An exciton in a spherical nanocrystal with an ionized acceptor

An electron (1) and a hole (2) have the mass ratio m₂/m₁ = 7. In excitonic units, without image forces, H = −0.4375∇₁² − 0.0625∇₂² + 1/r₁ − 1/r₂ − 1/r₁₂, in the continuum ball r < 1, with ψ = 0 at its wall. Enclose E, the lowest L = 0 level.

Bounds are rounded outwards (lower ones, floors and orbital energies down, and upper ones and Ritz values up). Gaps and differences come from the printed numbers.

With T₁ and T₂ the kinetic terms, 0.4T₁ + 0.02T₂ − 1/r₁₂ is hydrogen-like with 1/μ = 0.3525, so it's at least −μ/2 ≥ −1.42. The rest, with 0.6T₁ and 0.98T₂, has independent particles. Their orbitals, bounded by local energies and named as in hydrogen, put floors under the first levels. The last column is an estimate from above, from the largest basis below.
level | orbitals | their energies | floor | Ritz value
1 | 1s 1s | 4.85, −4.09 | −0.66 | 0.40
2 | 1s 2s | 4.85, −0.73 | 2.70 | 4.12
3 | 2p 2p | 7.11, −0.87 | 4.82 | 6.85
4 | 1s 3s | 4.85, 1.86 | 5.29 | 7.84
5 | 2p 3p | 7.11, 1.18 | 6.87 | 10.06
Given a floor ρ under level 2, Temple's inequality is E ≥ ⟨H⟩ − variance/(ρ − ⟨H⟩) for ⟨H⟩ < ρ. Lehmann's method optimizes it, and can use any later floor that exceeds the previous level's Ritz value, as at levels 2 and 3.

Let x₁, x₂ and x₁₂ be the distances in units of the radius. Trial functions are (1 − x₁)(1 − x₂) times a polynomial Q in them.
Q = 1 has, in the unit ball, ⟨−½∇₁²⟩ = 5, ⟨−½∇₂²⟩ = 5, ⟨1/x₁⟩ = 5/2, ⟨1/x₂⟩ = 5/2 and ⟨1/x₁₂⟩ = 25/14. In H these count 0.875, 0.125, 1, −1 and −1 times. So ⟨H⟩ ≈ 4.375 + 0.625 + 2.500 − 2.500 − 1.786, and E ≤ 3.22. That is above the floor 2.70, so Temple's bound is void.
Q = −1 + x₂ has ⟨−½∇₁²⟩ = 5, ⟨−½∇₂²⟩ = 7, ⟨1/x₁⟩ = 5/2, ⟨1/x₂⟩ = 7/2 and ⟨1/x₁₂⟩ = 133/66. So ⟨H⟩ ≈ 4.375 + 0.875 + 2.500 − 3.500 − 2.015, and E ≤ 2.24. With variance 17.87, Temple subtracts 17.87/0.465: E ≥ −36.2, which is weaker than level 1's floor.
Q = −4 − 2x₁ + 12x₂ + x₁₂ + x₁² + x₁x₂ − 9x₂² − x₂x₁₂ has ⟨−½∇₁²⟩ = 214487/42369, ⟨−½∇₂²⟩ = 258076/14123, ⟨1/x₁⟩ = 203749/84738, ⟨1/x₂⟩ = 241486/42369 and ⟨1/x₁₂⟩ = 197659/84738. So ⟨H⟩ ≈ 4.430 + 2.284 + 2.404 − 5.700 − 2.333, and E ≤ 1.09. With variance 14.933, Temple subtracts 14.933/1.615: E ≥ −8.17, which is weaker than level 1's floor.

All Q up to a given degree, with gaps relative to ⟨1/r₁₂⟩ ≈ 2.37:
degree | functions | level whose floor is used | Lehmann lower | Ritz upper | relative gap | seconds, given the integrals
0 | 1 | – | no bound | 3.22 | – | 0.004
1 | 4 | 2 | −17 | 2.0 | 8.0 | 0.007
2 | 10 | 2 | −4.3 | 1.02 | 2.2 | 0.01
3 | 20 | 3 | −1.7 | 0.57 | 0.96 | 0.01
4 | 35 | 3 | −0.05 | 0.426 | 0.20 | 0.01
5 | 56 | 3 | 0.330 | 0.3979 | 0.029 | 0.02
7 | 120 | 3 | 0.39330 | 0.394040 | 3.1e-4 | 0.02
9 | 220 | 3 | 0.393976 | 0.394019 | 1.8e-5 | 0.06
The first of these printed bounds to beat the floor −0.66 is at degree 4.

At degree 5, keeping only some powers of x₁₂, with the best Ritz value standing for E:
powers | functions | Lehmann | Ritz | E − Lehmann | Ritz − E
0 only | 21 | 0.07 | 0.442 | 0.32 | 0.048
0, 2, 4 | 34 | 0.10 | 0.410 | 0.29 | 0.016
0, 1 | 36 | 0.299 | 0.3996 | 0.095 | 0.0056

The best function's kinetic energies are 4.359 and 4.149, and the central charge contributes 2.388 and −8.128 (uncertified). As the radius varies:
radius | lower | upper
0.6 | 8.3956 | 8.3957
0.8 | 2.9086 | 2.9088
1 | 0.3939 | 0.3941
1.2 | −0.9620 | −0.9618
So E changes sign between 1 and 1.2.